A two-electron InP quantum dot in a magnetic field

Two electrons move in a continuous plane with ħω₀ = 1 meV of parabolic confinement and a perpendicular field of 0.4 T. InP is modelled by one band with m* = 0.08, dielectric constant 12.5 and |g*| = 1.3, taking 1 hartree = 27211.4 meV and μ_B = 0.057884 meV/T as exact. Is the ground state a singlet or a triplet?

Bounds on ε, on energies and on the fields at which levels change order are rounded outwards (lower ones down, upper ones up). Percentages come from the printed bounds.

In meV, ½ħω_c = 0.057884 × 0.4/0.08 = 0.289420, ħω = √(1² + 0.289420²) = 1.04104, and the effective hartree is 27211.4 × 0.08/12.5² = 13.9322. So the relative motion is p² + r²/4 + λ/r with λ = √(13.9322/1.04104) = 3.65827. If λ/r raises its lowest level of angular momentum m by ε, the energy is 1.04104(2 + m + ε) − 0.289420m, less 1.3 × 0.057884 × 0.4 = 0.030100 for the triplets of odd m. Only m ≥ 0 can win.

In the free state, Bazley gives ε ≥ min(λ/⟨r⟩, 2), and first order ε ≤ λ⟨r⟩/(2m + 1). The tangent 1/r ≥ 3/2a − r²/2a³ leaves an oscillator.
m | ⟨r⟩ | Bazley | a | tangent | first order
0 | √(π/2) | 2.000 | 2.1 | 2.6131 + 1(√0.2100 − 1), so 2.071 | 4.585
1 | (3/2)√(π/2) | 1.945 | 2.4 | 2.2864 + 2(√0.4707 − 1), so 1.658 | 2.293
2 | (15/8)√(π/2) | 1.556 | 2.7 | 2.0324 + 3(√0.6283 − 1), so 1.410 | 1.720

Now let f be that state times n powers of r. Rayleigh–Ritz gives upper bounds, and the inner projection λ/r ≥ λ|g⟩⟨g|r|g⟩⁻¹⟨g|, on the functions g = (free Hamiltonian − energy)f, gives lower ones.
m | at λ = 0 | simple bounds | n = 8
0 | 2.082 | [4.238, 6.856] | [4.86430, 4.86431]
1 | 2.804 | [4.828, 5.191] | [4.84516, 4.84517]
2 | 3.585 | [5.205, 5.376] | [5.24079, 5.24080]
The tangent at a = 3 puts m = 3 above 5.602 even with the Zeeman term, and rises by about 0.60 for each further m. So the ground state is the m = 1 triplet, with the m = 0 singlet 0.01913 to 0.01915 meV higher. Of the listed m, the simple bounds would leave m = 0 and 1 open.

The first five m have these energies at other fields, where a higher m may lie lower.
B (T) | ħω | λ | m = 0 | m = 1 | m = 2 | m = 3 | m = 4
0 | √(1 + 0²) = 1.000 | 3.733 | [4.711, 4.712] | [4.995, 4.996] | [5.620, 5.621] | [6.391, 6.392] | [7.236, 7.237]
0.1 | √(1 + 0.072355²) = 1.0026 | 3.728 | [4.720, 4.721] | [4.926, 4.927] | [5.488, 5.489] | [6.182, 6.183] | [6.964, 6.965]
0.2 | √(1 + 0.14471²) = 1.0104 | 3.713 | [4.750, 4.751] | [4.878, 4.879] | [5.381, 5.382] | [6.002, 6.003] | [6.726, 6.727]
0.6 | √(1 + 0.4341²) = 1.090 | 3.575 | [5.046, 5.047] | [4.886, 4.887] | [5.189, 5.190] | [5.559, 5.560] | [6.097, 6.098]
0.8 | √(1 + 0.578840²) = 1.15545 | 3.472 | [5.286, 5.287] | [4.992, 4.993] | [5.214, 5.215] | [5.481, 5.482] | [5.949, 5.950]
1.2 | √(1 + 0.868260²) = 1.32434 | 3.243 | [5.896, 5.897] | [5.351, 5.352] | [5.443, 5.444] | [5.537, 5.538] | [5.901, 5.902]

These selected pairs of levels provably change order:
m | n | between (T) | width/upper end | time
0 and 1 | 2 | 0.21 and 1.28 | 84% | 0.40 s
0 and 1 | 3 | 0.3718 and 0.3757 | 1.0% | 0.25 s
0 and 1 | 4 | 0.37355 and 0.37357 | 0.0054% | 0.23 s
1 and 3 | 8 | 1.50576 and 1.50577 | 0.00066% | 0.24 s
1 and 2 | 8 | 1.56469 and 1.56470 | 0.00064% | 0.27 s